The Neumann gap of a polyomino of 25 squares

· · A · B · · ·
· C D E F · G H
I J K L M N O ·
P Q R S T · U ·
· · V W X · Y ·

With ∂ψ/∂n = 0 on the boundary of these 25 unit squares, the continuum −∇² has λ₁ = 0. Bound λ₂. Refine the bounds with high-order elements.

Bounds are rounded outwards (lower ones down, upper ones up). Widths come from the printed bounds.

Let m be the mean of ψ on a square. Over adjacent pairs, Σ(m − m′)² ≤ ∫|∇ψ|², and the variance within the squares is at most ∫|∇ψ|²/π². Adding the variances between and within them gives 1/λ₂ ≤ 1/a + 1/π², where a is the gap of the squares' graph Laplacian.

Dropping CJ, DK, FM, IP, JQ, KR, MT, VW and WX leaves a tree. Join every pair of squares by its path. By Cauchy–Schwarz, 25/a is at most the largest total length of the paths through one link.

link | smaller side | sizes | each side's summed distances to it | total length
LM | GHMNOUY | 7, 18 | 17, 40 | 7×18 + 18×17 + 7×40 = 712
LS | PQRSTVWX | 8, 17 | 12, 44 | 8×17 + 17×12 + 8×44 = 692
MN | GHNOUY | 6, 19 | 11, 58 | 6×19 + 19×11 + 6×58 = 671
NO | GHOUY | 5, 20 | 6, 77 | 5×20 + 20×6 + 5×77 = 605
EL | ABCDEF | 6, 19 | 8, 50 | 6×19 + 19×8 + 6×50 = 566
RS | PQRV | 4, 21 | 4, 65 | 4×21 + 21×4 + 4×65 = 428
DE | ACD | 3, 22 | 2, 72 | 3×22 + 22×2 + 3×72 = 326
KL | IJK | 3, 22 | 3, 58 | 3×22 + 22×3 + 3×58 = 306
GO | GH | 2, 23 | 1, 100 | 2×23 + 23×1 + 2×100 = 269
OU | UY | 2, 23 | 1, 100 | 2×23 + 23×1 + 2×100 = 269
QR | PQ | 2, 23 | 1, 87 | 2×23 + 23×1 + 2×87 = 243
JK | IJ | 2, 23 | 1, 80 | 2×23 + 23×1 + 2×80 = 229
EF | BF | 2, 23 | 1, 74 | 2×23 + 23×1 + 2×74 = 217
ST | TX | 2, 23 | 1, 70 | 2×23 + 23×1 + 2×70 = 209
GH | H | 1, 24 | 0, 123 | 24 + 123 = 147
UY | Y | 1, 24 | 0, 123 | 24 + 123 = 147
PQ | P | 1, 24 | 0, 110 | 24 + 110 = 134
IJ | I | 1, 24 | 0, 103 | 24 + 103 = 127
BF | B | 1, 24 | 0, 97 | 24 + 97 = 121
AD | A | 1, 24 | 0, 95 | 24 + 95 = 119
CD | C | 1, 24 | 0, 95 | 24 + 95 = 119
TX | X | 1, 24 | 0, 93 | 24 + 93 = 117
RV | V | 1, 24 | 0, 89 | 24 + 89 = 113
SW | W | 1, 24 | 0, 72 | 24 + 72 = 96

So a ≥ 25/712 and λ₂ ≥ 0.0349. The full Laplacian has the diagonal (1, 1, 2, 4, 3, 3, 2, 1, 2, 4, 4, 4, 4, 2, 3, 2, 3, 4, 4, 3, 2, 2, 3, 2, 1). With 0.0827 taken off it, the pivots are 0.917, 0.917, 1.92, 2.31, 2.48, 1.42, 1.92, 0.396, 1.92, 2.73, 2.79, 2.81, 2.55, 1.53, 1.05, 1.26, 1.19, 1.88, 2.22, 1.20, 0.760, 0.424, −7.43, 3.53, 0.00029. Only W's is negative, so a > 0.0827 and λ₂ ≥ 0.0820. From above, try a bilinear ψ with these corner values:

  ·   ·  −8  −8  −2  −2   ·   ·   ·
  ·  −9  −8  −7  −2  −2  20  21  22
−11 −10  −8  −6  −3   3  16  20  22
−11 −10  −8  −6  −3   3  17  20   ·
−11 −10  −8  −6  −4  −3  23  22   ·
  ·   ·  −7  −6  −5  −4  24  24   ·

Summed from A to Y, ∫|∇ψ|² = (4 + 0 + 16 + 16 + 100 + 114 + 84 + 16 + 6 + 24 + 24 + 54 + 216 + 1096 + 76 + 6 + 24 + 24 + 40 + 172 + 118 + 16 + 16 + 12 + 16)/6 = 1145/3, ∫ψ² = (2164 + 144 + 2764 + 1900 + 778 + 84 + 13380 + 16264 + 3972 + 2928 + 1776 + 756 + 108 + 3970 + 12028 + 3972 + 2928 + 1776 + 832 + 190 + 15184 + 1648 + 1000 + 582 + 19468)/36 = 27649/9 and ∫ψ = 1. Without its mean, ψ gives λ₂ ≤ 0.125. On triangles of diameter h, Crouzeix–Raviart elements with Liu's correction, and conforming linear ones, give these lower and upper bounds:

h | edges | lower | upper | width/upper | time
1 | 167 | 0.093 | 0.125 | 26% | 9 ms
1/2 | 634 | 0.101 | 0.114 | 11% | 20 ms
1/4 | 2468 | 0.1046 | 0.1097 | 4.6% | 40 ms
1/8 | 9736 | 0.1060 | 0.1081 | 1.9% | 0.3 s (also bounding λ₃ to λ₆)

The finest mesh also proves λ₃ ≥ ρ = 0.418. For a normalized trial state u of energy Λ < ρ and a field σ with div σ = −Λu and σ·n = 0 on the walls, let η² = ∫|σ − ∇u|². Lehmann–Goerisch gives 1/λ₂ ≤ 1/Λ + ρη²/(Λ²(ρ − Λ)).

degree | triangles | η² | lower | upper Λ | width/upper | time
2 | 100 | 0.00392 | 0.1046 | 0.10977 | 4.7% | 20 ms
3 | 340, graded | 4.94×10⁻⁵ | 0.107013 | 0.1070802 | 0.063% | 30 ms
4 | 580, graded | 1.4×10⁻⁶ | 0.1070436 | 0.10704555 | 0.0018% | 0.1 s